Replacing the long-range repulsion in the dication of o-xylylene by a short-range lower bound

The neutral parent is C₈H₈, with the SMILES C=C1C=CC=CC1=C. Its eight carbons, numbered in that order, have one π orbital each, and the eight bonds are 1–2–…–8 and 2–7. The Hamiltonian is H = −Σ tᵢⱼhᵢⱼ + U Σ nᵢ↑nᵢ↓ + Σ Vᵢⱼ(nᵢ − 1)(nⱼ − 1), where hᵢⱼ = Σσ (c†ᵢσ cⱼσ + h.c.) hops along a bond. The hopping tᵢⱼ is 2.2 eV on 2–3, 2–7, 4–5 and 6–7, and 2.6 eV on the other bonds, with U = 8 eV. The geometry is idealized as flat, with bonds of 1.4 Å, regular rings and radial bonds from the rings. The last sum has each pair of atoms once. At r Å apart, Vᵢⱼ is the screened form U/(2√(1 + 0.6117r²)) rounded to 0.01 eV, which at the shortest distances gives 2.70 eV at 1.40 Å, 1.87 eV at 2.42 Å and 1.66 eV at 2.80 Å.

E₀ is the lowest energy of this finite Pariser–Parr–Pople model with six π electrons. How much of the repulsion can a short-range model keep, while staying below it as an operator?

Bounds are rounded outwards (lower ones down, upper ones up), and the uniform repulsion W is rounded down. Errors come from the printed numbers.

Up to one-body terms the repulsion is ½Σᵢⱼ Vᵢⱼnᵢnⱼ, with Vᵢᵢ = U. Its rows for inequivalent atoms are:
atom 1: 8.00, 2.70, 1.87, 1.31, 1.16, 1.31, 1.87, 1.66
atom 2: 2.70, 8.00, 2.70, 1.87, 1.66, 1.87, 2.70, 1.87
atom 3: 1.87, 2.70, 8.00, 2.70, 1.87, 1.66, 1.87, 1.31
atom 4: 1.31, 1.87, 2.70, 8.00, 2.70, 1.87, 1.66, 1.16

Put xᵢ = nᵢ − ρᵢ, with ρ = (0.6, 0.9, 0.72, 0.78, 0.78, 0.72, 0.9, 0.6) rounded from the symmetry-averaged density of H's numerical ground state and adjusted so that Σxᵢ = 0; all eigenvalues below are on such neutral vectors. If V − W is positive semidefinite on them, dropping ½x·(V − W)x can only lower the energy. This is Onsager's argument, and it leaves the repulsion W and a one-body potential. The simpler model's ground state, tried in the full H, also gives an upper bound. A uniform on-site W can be as large as V's least eigenvalue, 4.618 eV, whose charge pattern is (0.17, −0.53, 0.34, −0.28, 0.28, −0.34, 0.53, −0.17). With W = 4.61 eV, the dropped term's mean in H's numerical ground state is spread over V's eigenvectors as follows.

eigenvalue v | ⟨x²⟩ along it | ½(v − 4.61)⟨x²⟩
4.618 | 0.6228 | 0.002
4.918 | 0.5535 | 0.085
5.034 | 0.5239 | 0.111
5.754 | 0.4606 | 0.263
6.006 | 0.3036 | 0.212
7.739 | 0.1746 | 0.273
8.307 | 0.1871 | 0.346

A small semidefinite program then chooses, for each of three ranges, a W that is positive semidefinite on neutral vectors and makes that mean nearly least, and V − W ⪰ 0 is checked exactly after rounding. The table has one entry of each symmetry class where some W isn't 0.

atom or pair | V | W on-site | W up to one bond | W up to two bonds
1 | 8.00 | 5.79 | 5.94 | 6.15
2 | 8.00 | 4.04 | 5.59 | 5.63
3 | 8.00 | 5.10 | 5.50 | 6.25
4 | 8.00 | 4.57 | 6.01 | 6.73
1–2 | 2.70 | 0 | 0.57 | 0.66
2–3 | 2.70 | 0 | 0.51 | 0.78
2–7 | 2.70 | 0 | 0.58 | 0.39
3–4 | 2.70 | 0 | 0.67 | 1.21
4–5 | 2.70 | 0 | 0.88 | 1.56
1–3 | 1.87 | 0 | 0 | 0.44
1–7 | 1.87 | 0 | 0 | −0.07
2–4 | 1.87 | 0 | 0 | 0.13
2–6 | 1.87 | 0 | 0 | 0.02
3–5 | 1.87 | 0 | 0 | 0.48

Each interacting model's energy is certified by Cholesky factorization in every spin sector, in about 2.2 s. The best determinant found, which breaks spin symmetry with |n↑ − n↓| up to 0.18, gives −14.825 eV, which is 1.333 eV above the last row's upper bound. Errors are measured from that bound, as shares of this correlation energy.

W | largest eigenvalue of V − W | dropped term's mean in H's state | Σ⟨nᵢ↑nᵢ↓⟩ in the simpler model | E₀ ≥ | E₀ ≤ | lower bound's error
none (Hartree) | 8.31 | 7.807 | 1.15 | −25.103 | −14.721 | 671%
uniform on-site | 3.70 | 1.292 | 0.76 | −17.516 | −16.086 | 102%
on-site | 3.52 | 1.006 | 0.75 | −17.216 | −16.100 | 79%
up to one bond | 1.57 | 0.375 | 0.73 | −16.546 | −16.145 | 29%
up to two bonds | 0.87 | 0.172 | 0.72 | −16.335 | −16.155 | 13%
all of V | 0.00 | 0.000 | 0.71 | −16.159 | −16.158 | –

Cutting V off in the fluctuations x, while keeping the one-body potential, isn't safe. Taking U alone or U and the bonds' Vᵢⱼ as W leaves least eigenvalues of −3.38 and −3.59 eV in V − W, and gives energies of about −12.911 and −15.839 eV, both above E₀.